An electron in a layer with an electric field and a Robin wall: local-energy bounds

In effective atomic units, H = −½ d²/dz² + 2z acts in the 1D continuum region 0 < z < 2, with ψ = 0 at z = 0 and ∂ψ/∂z = −0.25ψ at z = 2. The electric force is 2, towards the left wall. Bound E, the lowest level, from both sides.

Bounds, including intermediate ones, are rounded outwards (lower ones down, upper ones up). Gaps and shortfalls come from the printed numbers.

Since 2z ≥ 0, and the lowest level without it is at least 0.4216, E ≥ 0.4216.

Put z = 2x and write ψ = f(x). On 0 < x < 1,
  Hf = [−f″ + 32x f]/8.
The boundary conditions are f(0) = 0 and f′(1) = −½f(1). If f > 0 inside, E lies between the extremes of the local energy e = Hf/f (Barta). For e to stay finite, f needs f″(0) = 0.

For f = a₀ + a₁x + a₂x² + a₃x³ that means a₀ = 0, a₂ = 0 and a₀ + 3a₁ + 5a₂ + 7a₃ = 0, so f = 7x − 3x³ = x(7 − 3x²). Then e = (9 + 112x − 48x³)/(28 − 12x²), which is least at x = 0 and greatest at x = 1, so 9/28 ≤ E ≤ 4.5625.

Degree 5 allows:
  f = x(11 − 36x² + 39x³ − 12x⁴) = 11x − 36x³ + 39x⁴ − 12x⁵,
  f′ = 11 − 108x² + 156x³ − 60x⁴,
  f″ = −216x + 468x² − 240x³,
  8·Hf = 216x − 116x² + 240x³ − 1152x⁴ + 1248x⁵ − 384x⁶,
  e = (54 − 29x + 60x² − 288x³ + 312x⁴ − 96x⁵)/(22 − 72x² + 78x³ − 24x⁴).
Expand both polynomials in x^j(1 − x)^(5 − j):
j | numerator | denominator | ratio
0 | 54 | 22 | 2.45
1 | 241 | 110 | 2.19
2 | 484 | 148 | 3.27
3 | 258 | 82 | 3.15
4 | 70 | 26 | 2.69
5 | 13 | 4 | 3.25
The denominators are positive, so f has no other zero and e is a weighted mean of the ratios. Rows 1 and 2, rounded outwards, prove 2.19 ≤ E ≤ 3.28. Subdivision sharpens that to 2.40 ≤ E ≤ 3.25, with e least near x = 0.08.

Degree 9 does better:
  f = x(29 − 109x² + 71x³ + 161x⁴ − 292x⁵ + 202x⁶ − 67x⁷ + 9x⁸) = 29x − 109x³ + 71x⁴ + 161x⁵ − 292x⁶ + 202x⁷ − 67x⁸ + 9x⁹,
  f′ = 29 − 327x² + 284x³ + 805x⁴ − 1752x⁵ + 1414x⁶ − 536x⁷ + 81x⁸,
  f″ = −654x + 852x² + 3220x³ − 8760x⁴ + 8484x⁵ − 3752x⁶ + 648x⁷,
  8·Hf = 654x + 76x² − 3220x³ + 5272x⁴ − 6212x⁵ + 8904x⁶ − 9992x⁷ + 6464x⁸ − 2144x⁹ + 288x¹⁰,
  e = (327 + 38x − 1610x² + 2636x³ − 3106x⁴ + 4452x⁵ − 4996x⁶ + 3232x⁷ − 1072x⁸ + 144x⁹)/(116 − 436x² + 284x³ + 644x⁴ − 1168x⁵ + 808x⁶ − 268x⁷ + 36x⁸).
Expand both polynomials in x^j(1 − x)^(9 − j):
j | numerator | denominator | ratio
0 | 327 | 116 | 2.8190
1 | 2981 | 1044 | 2.8554
2 | 10466 | 3740 | 2.7984
3 | 19898 | 6976 | 2.8524
4 | 22230 | 7808 | 2.8471
5 | 15974 | 5668 | 2.8183
6 | 7718 | 2740 | 2.8168
7 | 2462 | 868 | 2.8364
8 | 475 | 168 | 2.8274
9 | 45 | 16 | 2.8125
Rows 2 and 1, rounded outwards, prove 2.7983 ≤ E ≤ 2.8554. Subdivision sharpens that to 2.8125 ≤ E ≤ 2.8338, with e least at x = 1.

The next level is Δ ≈ 2.37 higher. Polynomials fitted to flatten e about a numerical solution's energy, checked exactly, give:
degree | lower | upper | gap/Δ | seconds
5 | 2.64 | 3.01 | 0.16 | 0.008
7 | 2.793 | 2.864 | 0.030 | 0.01
9 | 2.8286 | 2.8319 | 0.0014 | 0.01
11 | 2.830250 | 2.830291 | 1.7e-5 | 0.02
14 | 2.83027040 | 2.83027055 | 6.3e-8 | 0.03

At E ≈ 2.830 the eigenfunction's series begins x − 3.77x³ + 2.67x⁴ + 4.27x⁵, and f/29 begins x − 3.76x³ + 2.45x⁴ + 5.55x⁵. The printed f of degree 9 has ⟨z⟩ ≈ 1.036, against 1.037 for the eigenfunction (both uncertified). Its bounds are 0.0090 Δ apart, while its mean energy is only 2.0e-6 Δ above E (from unrounded values). The comparison bound falls short of the best upper bound by 1.0 Δ (potential's minimum).

Local-energy bounds on the same level as the outer wall moves:
outer wall's z | lower | upper
1.4 | 2.6511 | 2.6512
1.8 | 2.7643 | 2.7644
2 | 2.8302 | 2.8303
2.6 | 2.9311 | 2.9312
Enlarging the cavity from 1.4 to 1.8 raises the level, which couldn't happen with ψ = 0 on that wall.